17 + 1 unequal charges on the sphere S³ with the Gaussian core exp(−3r²)

18 classical particles lie on the unit sphere in ℝ⁴: 17 of kind A with charge q = 1 and 1 of kind B with charge q = 2. A pair at chord distance r has the energy qq′ times exp(−3r²). Enclose the lowest total energy E₀.

Bounds are rounded outwards (lower ones down, upper ones up). Unless stated otherwise, gaps come from the printed bounds.

With t = x·y = 1 − r²/2, two unit charges have f(t) = exp(6t − 6). The zonal polynomials of S³ are P₁ = t, P₂ = (4t² − 1)/3, P₃ = 2t³ − t, P₄ = (16t⁴ − 12t² + 1)/5, … By the addition theorem, Σ_ij z_i z_j P_k(t_ij) ≥ 0 for any weights z.

First take z = q. Then any h = Σ c_k P_k ≤ f with c₁, c₂, … ≥ 0 gives E₀ ≥ [361c₀ − 21h(1)]/2, as Σq = 19 and Σq² = 21. That is the Delsarte–Yudin problem for M = 361/21 ≈ 17.19 equal particles. If their low multipoles vanished, a particle's partners would have Σ t^j = M⟨t^j⟩ − 1, with the uniform average ⟨t^j⟩, that is −1, 3.2976, −1, 1.1488, −1, … The best h of degree m touches f at the nodes t of their Gauss or Radau rule, with weights w, and proves 10.5 Σ w f. The table uses the unrounded t and w.
m | t (w) | f(t) | lower bound
1 | −0.062 (16.19) | 0.001711 | 0.29
2 | −1 (3), 0.151 (13.19) | 6.144×10⁻⁶, 0.006143 | 0.85
3 | −0.574 (7), 0.328 (9.19) | 7.903×10⁻⁵, 0.01776 | 1.720
4 | −1 (0.68), −0.462 (7.18), 0.360 (8.33) | 6.144×10⁻⁶, 0.0001547, 0.02155 | 1.896

A single h touches f at the same t for all pairs, whatever their charges. Instead give pairs of the kinds a and b their own h_ab = c_ab + Σ G_k[a, b] P_k ≤ f. If the matrices G_k are positive semidefinite, each multipole term T_k = ½ Σ_ij q_i q_j G_k[a_i, a_j] P_k(t_ij) is nonnegative, and E is a constant plus Σ_pairs qq′(f − h_ab) + Σ T_k. A certificate of degree 4, checked in interval arithmetic, is
h_AA = 0.028566 + 0.08324 P₁ + 0.10181 P₂ + 0.07259 P₃ + 0.02546 P₄
h_AB = 0.022303 + 0.06156 P₁ + 0.0709 P₂ + 0.04417 P₃ + 0.01253 P₄
The lone B has no pair of its own, and G_k[B, B] = 0.04553, 0.04938, 0.02688, 0.00617. The G_k pass an exact positivity test, with determinants 2.8×10⁻⁷, 5.7×10⁻⁷, 2.3×10⁻⁷, 8.7×10⁻⁸. The constant is qq′c_ab for each pair, less ½q² Σ_k G_k[a, a] for each particle:
E₀ ≥ 136 × 0.028566 + 34 × 0.022303 − 8.5 × 0.2831 − 2 × 0.12796 = 1.981008.

Semidefinite programs give the best certificates. The middle columns are the dual optimum's nearest shell with at least 0.05 partners, as t (partners), and are uncertified.
degree | A around A | A around B | lower bound | seconds
1 | −0.053 (16) | −0.093 (17) | 0.29 | 0.04
2 | 0.164 (13.01) | 0.104 (14) | 0.86 | 0.06
4 | 0.39 (7.87) | 0.267 (10) | 1.9817 | 0.1
5 | 0.39 (7.87) | 0.267 (10) | 1.9817 | 0.1
9 | 0.391 (7.84) | 0.266 (9.98) | 1.986 | 0.2
16 | 0.391 (7.84) | 0.267 (9.96) | 1.9863 | 0.3

The best of 800 numerical descents has its nearest pairs in these ranges (up to four in a row).
pairs | t (partners) | energy of all such pairs
A around A | 0.48 to 0.28 (7.41), 0.09 (0.35), −0.1 (0.35), −0.16 to −0.21 (0.71) | 1.8339
A around B | 0.37 to 0.29 (7), 0.1 (3), −0.46 to −0.47 (4), −0.7 (3) | 0.2632
So 1.9863 ≤ E₀ ≤ 2.0971. Relative to the upper bound, the gap is 9.6% with a single h of degree 4, and with matrices 86% at degree 1, 59% at 2, 5.5% at 4, 5.5% at 5, 5.3% at 9 and 5.3% at 16.

From unrounded values, the last gap comes from f − h on AA pairs (58%), T₄ (16%), f − h on AB pairs (8%), T₇ (7%) and other terms, each no larger (11% in all). In the degree-16 certificate, the top eigenvectors of G₁, G₂, …, times the charges, weight a B 1.49, 1.38, 1.24, 0.98 times as much as an A, against the charge ratio 2.